Four electrons in a triple well, in one dimension

Four electrons (ħ = m = 1) move in the continuum on the whole line, in the potential v(x) = −4.5 exp(−(x + 2.5)²/0.5625) − 5 exp(−x²/0.5625) − 4 exp(−(x − 2.5)²/0.5625). They have the softened Coulomb repulsion w(r) = 1/√(r² + 0.25). E is the lowest singlet, and E′ the lowest triplet.

Bounds, including those on v and orbital energies, are rounded outwards (lower ones down, upper ones up). Gaps come from the printed numbers.

Cutting the line at ±7 with Neumann conditions can only lower E, and v ≥ −0.001 outside. With one, two, three or four electrons out there, their repulsion dropped and the rest bounded as below, the energy is at least −7.517 − 0.001 = −7.518, −5.677 − 2 × 0.001 = −5.679, −3.244 − 3 × 0.001 = −3.247 or −4 × 0.001 = −0.004. So a lower bound for |x| < 7 holds on the whole line, up to −7.518.

Inside the cuts, orbitals 1 to 5 have energies of at least −3.2440, −2.8360, −2.4538, −0.7254, −0.2824. Dropping w gives E ≥ −2 × 3.2440 − 2 × 2.8360 = −12.1600.

A preliminary trial state gives E ≤ −8.44. Bazley's inequality w ≥ P[P(w + c)⁻¹P]⁻¹P − c holds for any projection P and shift c > 0. If P keeps the orbital products with energy under the cutoff −8.44 + 6c, all others stay at or above −8.44, and a finite matrix gives the bound. Projected singly, the pairs in the orbitals (1,1,2,2), even or odd under exchange, would trade means for harmonic means:
pair | number | ⟨w⟩ | 1/⟨1/(w + 0.2)⟩ − 0.2
(1,1) even | 1 | 1.460 | 1.301
(1,2) odd | 3 | 0.448 − 0.030 ≈ 0.418 | 0.399
(1,2) even | 1 | 0.448 + 0.030 ≈ 0.478 | 0.420
(2,2) even | 1 | 1.451 | 1.279
First order is about −12.1600 + 1.460 + 3 × 0.418 + 0.478 + 1.451 ≈ −7.517. The cutoff −7.24 keeps 65 singlets and gives −8.541. The best trial state's main configurations in the first eight orbitals have these uncertified weights.
orbitals | energy | in that matrix's lowest state | in the best trial state
(1,1,2,3) | −2 × 3.2440 − 2.8360 − 2.4538 = −11.7778 | 0.9518 | 0.9426
(1,2,2,3) | −3.2440 − 2 × 2.8360 − 2.4538 = −11.3698 | 0.0280 | 0.0318
(1,1,2,2) | −2 × 3.2440 − 2 × 2.8360 = −12.1600 | 0.0057 | 0.0058
(1,1,2,4) | −2 × 3.2440 − 2.8360 − 0.7254 = −10.0494 | 0.0032 | 0.0033
(1,1,3,4) | −2 × 3.2440 − 2.4538 − 0.7254 = −9.6672 | 0.0027 | 0.0028
(1,1,2,5) | −2 × 3.2440 − 2.8360 − 0.2824 = −9.6064 | 0.0025 | 0.0027
(1,1,3,5) | −2 × 3.2440 − 2.4538 − 0.2824 = −9.2242 | 0.0019 | 0.0021
all others | – | 0.0042 | 0.0089

Rayleigh–Ritz with walls at ±7 gives upper bounds, and gaps are relative to w's effect, 3.70.
c | cutoff | Neumann states | lower | upper | gap | time
0.2 | −7.24 | 65 | −8.541 | −8.443 | 2.6% | 70 ms
0.5 | −5.44 | 203 | −8.494 | −8.454 | 1.1% | 0.11 s
1 | −2.44 | 753 | −8.474 | −8.458 | 0.43% | 0.34 s
So −8.474 ≤ E ≤ −8.458. Removing electrons in turn (the least spin is lowest, by Lieb–Mattis) leaves three electrons in [−7.51647, −7.51635], costing 0.94153 to 0.95765, then two electrons in [−5.67613, −5.67611], costing 1.84022 to 1.84036, then one electron in [−3.24394, −3.24392], costing 2.43217 to 2.43221.

The same method encloses the other state.
state | bound without w (inside the cuts) | main orbitals and weight | lower | upper | minus E
lowest triplet | −11.7778 | (1,1,2,3), 95% | −8.472 | −8.457 | [−0.014, 0.017]

Other repulsions give:
w | E | E′ − E (≥ 0 by Lieb–Mattis)
0.1/√(r² + 0.25) | [−11.69703, −11.69658] | [0.25595, 0.25706]
0.25/√(r² + 0.25) | [−11.0136, −11.0084] | [0.0695, 0.0778]
0.5/√(r² + 0.25) | [−10.1111, −10.1030] | [0, 0.0097]
1.5/√(r² + 0.25) | [−7.00, −6.85] | [0, 0.15]